Ranking seven arrangements of two electrons on three charges 2/3 at R = 2 bohr

Two electrons move in the continuum around fixed charges Z = 2/3, 2/3 and 2/3. In atomic units Ĥ is the sum of h = −∇²/2 − ΣZ/r for each electron and the Coulomb energies among the electrons and among the centres. With R = 2, the shapes are:
(a) X(1), X(2) and X(3) lie on a line in that order, with spacing R (D∞h)
(b) X(1), X(2) and X(3) lie on a line in that order, with spacings R and 5R/4 (C∞v)
(c) X(1), X(2) and X(3) lie on a line in that order, with spacings R and 3R/2 (C∞v)
(d) X(1), X(2) and X(3) lie on a line in that order, with spacings R and 2R (C∞v)
(e) X(1) and X(3) are each a distance R from X(2), at an angle of 90° (C2v, in the yz plane)
(f) X(1) and X(3) are each a distance R from X(2), at an angle of 120° (C2v, in the yz plane)
(g) X(1), X(2) and X(3) form an equilateral triangle of side R (D3h)
How are their lowest singlets and triplets ordered?

Bounds are rounded outwards (lower ones down, upper ones up). Widths come from the printed bounds.

Each shape's own Coulomb energy, and certified bounds on its lowest one-electron levels, are:

shape | centres' energy | lower bounds on the levels of h
(a) | 2·(4/9)/2 + (4/9)/4 ≈ 0.556 | 1σg −0.8555, 1σu −0.5809, 1πu −0.3795
(b) | (4/9)/2 + (4/9)/2.5 + (4/9)/4.5 ≈ 0.499 | 1σ −0.8051, 2σ −0.5659, 1π −0.3653
(c) | (4/9)/2 + (4/9)/3 + (4/9)/5 ≈ 0.459 | 1σ −0.7687, 2σ −0.5469, 1π −0.3521
(d) | (4/9)/2 + (4/9)/4 + (4/9)/6 ≈ 0.407 | 1σ −0.7234, 2σ −0.5046, 3σ −0.3552
(e) | 2·(4/9)/2 + (4/9)/2.828 ≈ 0.602 | 1a₁ −0.9096, 1b₂ −0.5523, 2a₁ −0.4642
(f) | 2·(4/9)/2 + (4/9)/3.464 ≈ 0.573 | 1a₁ −0.8773, 1b₂ −0.5710, 2a₁ −0.4240
(g) | 3·(4/9)/2 ≈ 0.667 | 1a₁′ −0.9690, 1e′ −0.5144, 1a₂″ −0.4127

The electrons' repulsion is positive, so filling those levels gives a lower bound, called bare. Bazley's bound restores part of the repulsion, by the Cauchy–Schwarz inequality 1/r₁₂ ≥ (Q r₁₂ Q)⁻¹ on a set Q of orbital pairs. Correlated Gaussians give the upper bound. If that lies below Bazley's bound ρ on the next level of the same symmetry (or a later one, if several are treated together), their residual, weighted by the inverse kinetic energy, gives a third lower bound (Temple and Lehmann). The lowest singlet has no node and so is totally symmetric, while for other spins the lower bounds are taken over every symmetry and Gaussians are tried in the likeliest. The leading configurations' weights are uncertified. Energies below include the centres' own, unrounded. Each enclosure's width is divided by the difference between the table's highest and lowest upper bounds, and braces group overlapping enclosures.

singlet | lowest found | bare | Bazley | best enclosure | width
(a) | ¹Σg⁺ (1σg)² 86% | −1.156 | −0.721 | [−0.711348996, −0.711348184] | 0.00068%
(b) | ¹Σ⁺ (1σ)² 83% | −1.112 | −0.702 | [−0.6942267, −0.6942161] | 0.0089%
(c) | ¹Σ⁺ (1σ)² 76% | −1.079 | −0.683 | [−0.6757777, −0.6757639] | 0.012%
(d) | ¹Σ⁺ (1σ)² 56% | −1.040 | −0.650 | [−0.6443021, −0.6442712] | 0.026%
(e) | ¹A₁ (1a₁)² 89% | −1.218 | −0.755 | [−0.74254190, −0.74253955] | 0.0020%
(f) | ¹A₁ (1a₁)² 88% | −1.182 | −0.736 | [−0.72450176, −0.72449952] | 0.0019%
(g) | ¹A₁′ (1a₁′)² 91% | −1.272 | −0.778 | [−0.763825908, −0.763825023] | 0.00074%

So (g) < (e) < (f) < (a) < (b) < (c) < (d), with (g) the lowest of these by at least 0.021283123. Of 21 comparisons with the upper bounds, the bare bounds settle 0, Bazley's 21 and the best 21. Without the centres' energy the order is (g) < (e) < (f) < (a) < (b) < (c) < (d).

triplet | lowest found | bare | Bazley | best enclosure | width
(a) | ³Σu⁺ 1σg 1σu 95% | −0.881 | −0.592 | [−0.58944461, −0.58944338] | 0.0011%
(b) | ³Σ⁺ 1σ 2σ 95% | −0.873 | −0.603 | [−0.6005382, −0.6005259] | 0.011%
(c) | ³Σ⁺ 1σ 2σ 94% | −0.857 | −0.607 | [−0.60465603, −0.60464628] | 0.0090%
(d) | ³Σ⁺ 1σ 2σ 93% | −0.821 | −0.607 | [−0.60512520, −0.60511848] | 0.0062%
(e) | ³B₂ 1a₁ 1b₂ 94% | −0.861 | −0.552 | [−0.54805937, −0.54805143] | 0.0073%
(f) | ³B₂ 1a₁ 1b₂ 95% | −0.876 | −0.578 | [−0.57380824, −0.57380378] | 0.0041%
(g) | ³E′ 1a₁′ 1e′ 90% | −0.817 | −0.501 | [−0.4970380, −0.4969732] | 0.060%

So (d) < (c) < (b) < (a) < (f) < (e) < (g), with (d) the lowest of these by at least 0.00046245. Of 21 comparisons with the upper bounds, the bare bounds settle 0, Bazley's 20 and the best 21. Without the centres' energy the order is (g) < (e) < (f) < (a) < (b) < (c) < (d).